Weighted clusters for the spin-1/2 XXZ model in a field on a bond-depleted triangular lattice, J = (1, 1, 1), Δ = 3, h = 1.5

Spins 1/2 sit on an infinite triangular lattice with 4/9 of its bonds removed. Its 2D cell has three sites (A1, A2, B), and A2(−1,1) is A2 shifted by (−1,1) cells. Each cell's five bonds form three symmetry classes:
class 1, J₁ = 1: A1–A2, A1–A2(−1,1) (making chains)
class 2, J₂ = 1: A1–B(0,1), A2–B (making three-site paths)
class 3, J₃ = 1: A1–A2(−1,0) (making dimers)
H = Σ J (SˣᵢSˣⱼ + SʸᵢSʸⱼ + Δ SᶻᵢSᶻⱼ) − h Σ Sᶻᵢ counts each bond once, with Δ = 3, h = 1.5 and ħ = 1. Bound the ground-state energy per site, e.

Bounds are rounded outwards (lower ones down, upper ones up), and the levels in the term-by-term sum down. Unless stated otherwise, gaps and percentages come from the printed numbers.

Let t₁, t₂, t₃ be the means of ⟨SˣSˣ + SʸSʸ⟩ over each class, z₁, z₂, z₃ those of ⟨SᶻSᶻ⟩ over each class and m(A), m(B) those of ⟨Sᶻ⟩ over each letter's sites. Then e = (2/3)t₁ + (2/3)t₂ + (1/3)t₃ + 2z₁ + 2z₂ + z₃ − m(A) − 0.5 m(B). Let each bond take the field 0.375 |J| from an A site and 0.75 |J| from a B site. One bond splits by its total Sᶻ, with levels −1.25, −0.25, 0.375, 1.125 in classes 1 and 3; −0.75 ± √(0.5² + 0.1875²), 0.1875, 1.3125 in class 2. Term by term, e ≥ −1.25 − (2/3) × 1.2841 > −2.1061.

Any state bounds e from above. These repeat a unit along the given cell vectors, perhaps with commuting or disjoint gates on top, so that interval arithmetic can evaluate them on the infinite lattice.
optimized unit | repeated by | e ≤
three unentangled spins | (1,0) (0,1) | −1 + 10⁻⁶
three spins with 5 commuting gates exp(−iθSᶻSᶻ), one a bond, in local axes | (1,0) (0,1) | −1.0651
one 15-site cluster | (2,−1) (1,−3) | −1.0541
one 15-site cluster joined by three 4-site and one 2-site gate | (2,−3) (1,1) | −1.0673

For Anderson's cluster bound, spread one cell's total couplings, 2 for t₁, 2 for t₂, 1 for t₃, 6 for z₁, 6 for z₂, 3 for z₃, −3 for m(A) and −1.5 for m(B), over the matching terms in a cluster, to make an operator W. Averaged over its symmetry copies, ⟨W⟩ = 3e in the ground state, so e ≥ λ/3 for its lowest eigenvalue λ. The weights can be tuned, and other terms added with weights that cancel over equivalent places, since neither changes that average. These are five of 38 clusters tried with tuned weights, each the best trade-off of bound and simplicity in its size range, except IV, picked as a weaker contrast:
I, B with its two neighbours and four further sites: B, A2, A1(0,−1), A1, A2(−1,0), A2(0,−1), A1(1,−1)
II, A1 with its four neighbours and four further sites: A1, A2(−1,0), B(0,1), A2, A2(−1,1), B, B(−1,1), A1(−1,0), A1(0,−1)
III, A1 with its four neighbours and seven further sites: A1, A2(−1,0), B(0,1), B(−1,0), A2, A2(−1,1), B, B(−1,1), A1(−1,0), A1(0,−1), A1(1,0), A1(0,1)
IV, a class-3 bond with four of its six neighbours and six further sites: A1, A2(−1,0), A2, A1(−1,0), A1(0,−1), A2(−1,1), B, B(−1,1), A2(0,−1), A1(1,−1), A1(−1,1), A2(−2,1)
V, a class-3 bond with its six neighbours and six further sites: A1, A2(−1,0), B(−1,0), B(0,1), A2, A1(−1,0), A1(0,−1), A2(−1,1), B, B(−1,1), A1(1,0), A1(0,1), A2(−2,0), A2(−1,−1)

The table has certified lower bounds on e, with the number of free weights in brackets. The gap is from a row's best bound to the best trial state's energy, relative to that energy's magnitude, 1.0673.
cluster | sites | bonds by class | equal weights | tuned weights | added pair terms | added three-site terms | gap | seconds
I | 7 | 4+2+2 | −1.2594 | −1.1933 (1) | none free | none free | 12% | 0.5
II | 9 | 4+5+1 | −1.2654 | −1.1162 (10) | −1.0996 (20) | −1.0959 (84) | 2.7% | 2
III | 12 | 4+6+3 | −1.2619 | −1.0919 (16) | −1.0823 (42) | not run | 1.4% | 4
IV | 12 | 8+4+3 | −1.2064 | −1.1618 (6) | −1.1588 (12) | −1.1490 (50) | 7.7% | 5
V | 14 | 4+6+5 | −1.3446 | −1.0898 (7) | −1.0805 (17) | not run | 1.2% | 8
On V, tuned weights close 92% of the gap from −1.3446 and added pair terms 3.4%. The 9 sites of II beat the 12 of IV by 0.0531.

Number the sites of V from 1 to 14. Each row's terms share its weight evenly.
for | terms | equal weight | mean in a ground state of that W | tuned weight
t₁ | 1–5, 1–8, 2–6, 2–7 | 2 | −0.127 | 2
t₂ | 1–4, 2–3 | 2/3 | −0.141 | 1.57
t₂ | 5–9, 6–10, 7–9, 8–10 | 4/3 | −0.102 | 0.43
t₃ | 1–2 | 0.2 | −0.003 | 0.68
t₃ | 5–11, 6–13, 7–14, 8–12 | 0.8 | −0.084 | 0.32
z₁ | 1–5, 1–8, 2–6, 2–7 | 6 | −0.224 | 6
z₂ | 1–4, 2–3 | 2 | −0.232 | 1.14
z₂ | 5–9, 6–10, 7–9, 8–10 | 4 | −0.232 | 4.86
z₃ | 1–2 | 0.6 | 0.195 | 2.89
z₃ | 5–11, 6–13, 7–14, 8–12 | 2.4 | −0.235 | 0.11
m(A) | 1, 2 | −0.6 | 0.443 | −1.55
m(A) | 5, 6, 7, 8 | −1.2 | −0.463 | −1.43
m(A) | 11, 12, 13, 14 | −1.2 | 0.492 | −0.02
m(B) | 3, 4 | −0.75 | −0.477 | −0.65
m(B) | 9, 10 | −0.75 | 0.477 | −0.85
Equal weights let m(A) be −0.463 on site 5 but 0.492 on the equivalent site 11. Tuning gives these two terms the weights −0.36 and −0.0050, and both means become 0.027 in a mixture of the tuned W's lowest states. For total Sᶻ = −1, 0, 1, 2, 3, W's lowest levels are −3.2683, −3.2651, −3.2695, −3.2694, −3.2642, and no other sector goes below the least of them. With these rounded weights, interval Cholesky factorization proves W ≥ −3.2695, so e ≥ −1.0899. The table's −1.0898 comes from a separate certificate, with the weights tuned to seven decimals.

That optimum still tells apart operators that the lattice makes equivalent. Added terms equalize the sets (a), (b) and (c) in turn, each the best of up to four tried, using five of the ten further free weights.
set | added terms | mean just before its turn | weight
(a) | SˣSˣ + SʸSʸ on 1–9, 1–10, 2–9, 2–10 | 0.011 | −0.14
(a) | SˣSˣ + SʸSʸ on 3–6, 3–7, 4–5, 4–8 | 0.050 | 0.38
(a) | SˣSˣ + SʸSʸ on 3–13, 3–14, 4–11, 4–12 | −0.065 | −0.24
(b) | Sᶻ₁Sᶻ₉, Sᶻ₁Sᶻ₁₀, Sᶻ₂Sᶻ₉, Sᶻ₂Sᶻ₁₀ | 0.020 | 0.16
(b) | Sᶻ₄Sᶻ₅, Sᶻ₃Sᶻ₆, Sᶻ₃Sᶻ₇, Sᶻ₄Sᶻ₈ | 0.030 | 0.64
(b) | Sᶻ₄Sᶻ₁₁, Sᶻ₄Sᶻ₁₂, Sᶻ₃Sᶻ₁₃, Sᶻ₃Sᶻ₁₄ | −0.020 | −0.8
(c) | Sᶻ₂Sᶻ₅, Sᶻ₂Sᶻ₈, Sᶻ₁Sᶻ₆, Sᶻ₁Sᶻ₇ | 0.187 | 1.12
(c) | Sᶻ₁Sᶻ₁₁, Sᶻ₁Sᶻ₁₂, Sᶻ₂Sᶻ₁₃, Sᶻ₂Sᶻ₁₄ | 0.178 | −1.12
The 15 earlier weights are now 2, 1.62, 0.38, 0.61, 0.39, 6, 2.91, 3.09, 3.27, −0.27, −1.86, −1.21, 0.07, −0.87, −0.63. With this rounding, W ≥ −3.2465, so e ≥ −1.0822, a gain of 0.0077. With unrounded weights, the three steps bring 50%, 28% and 22% of the gain. The table's −1.0805 comes from a separate certificate, with all 17 free weights tuned to seven decimals.

The best lower bound is the table's entry for V with added pair terms, whose certificate isn't printed. So −1.0805 ≤ e ≤ −1.0673, which is 0.0673 to 0.0805 below the unentangled state's −1. Diagonalizing 12 sites with periods (2,0) (1,−2) gives an uncertified −1.0712.
uncertified mean | optimum of cluster V | best trial state | difference × coefficient in e
t₁ | −0.1139 | −0.0788 | 0.0234
t₂ | −0.1023 | −0.0776 | 0.0165
t₃ | −0.0934 | −0.0785 | 0.0050
z₁ | −0.2086 | −0.2250 | −0.0328
z₂ | −0.0307 | −0.0060 | 0.0494
z₃ | −0.2000 | −0.2249 | −0.0249
m(A) | 0.0181 | 0.0125 | 0.0056
m(B) | 0.4167 | 0.4750 | −0.0292
The last column adds up to 0.0130, which differs from cluster V's gap of 0.0132 owing to rounding.

Retuning cluster III, without added terms, at other values of h gives these bounds, beside some of its uncertified means:
h | e ≥ | m(A) | m(B)
0 | −1.0121 | 0.00 | 0.00
0.5 | −1.0212 | 0.03 | 0.05
1 | −1.0468 | 0.04 | 0.12
2 | −1.1698 | 0.02 | 0.45
2.5 | −1.2527 | 0.02 | 0.46
3.5 | −1.4225 | 0.03 | 0.47
Used as a trial state at another h, the original ground state has energy e + (−(2/3)m(A) − (1/3)m(B))(h − 1.5), which can't be below that row's bound. Since e ≤ −1.0673, h = 3.5 gives (2/3)m(A) + (1/3)m(B) ≤ (−1.4225 + 1.0673)/(−2) ≤ 0.178 and h = 0.5 gives (2/3)m(A) + (1/3)m(B) ≥ (−1.0212 + 1.0673)/1 ≥ 0.046.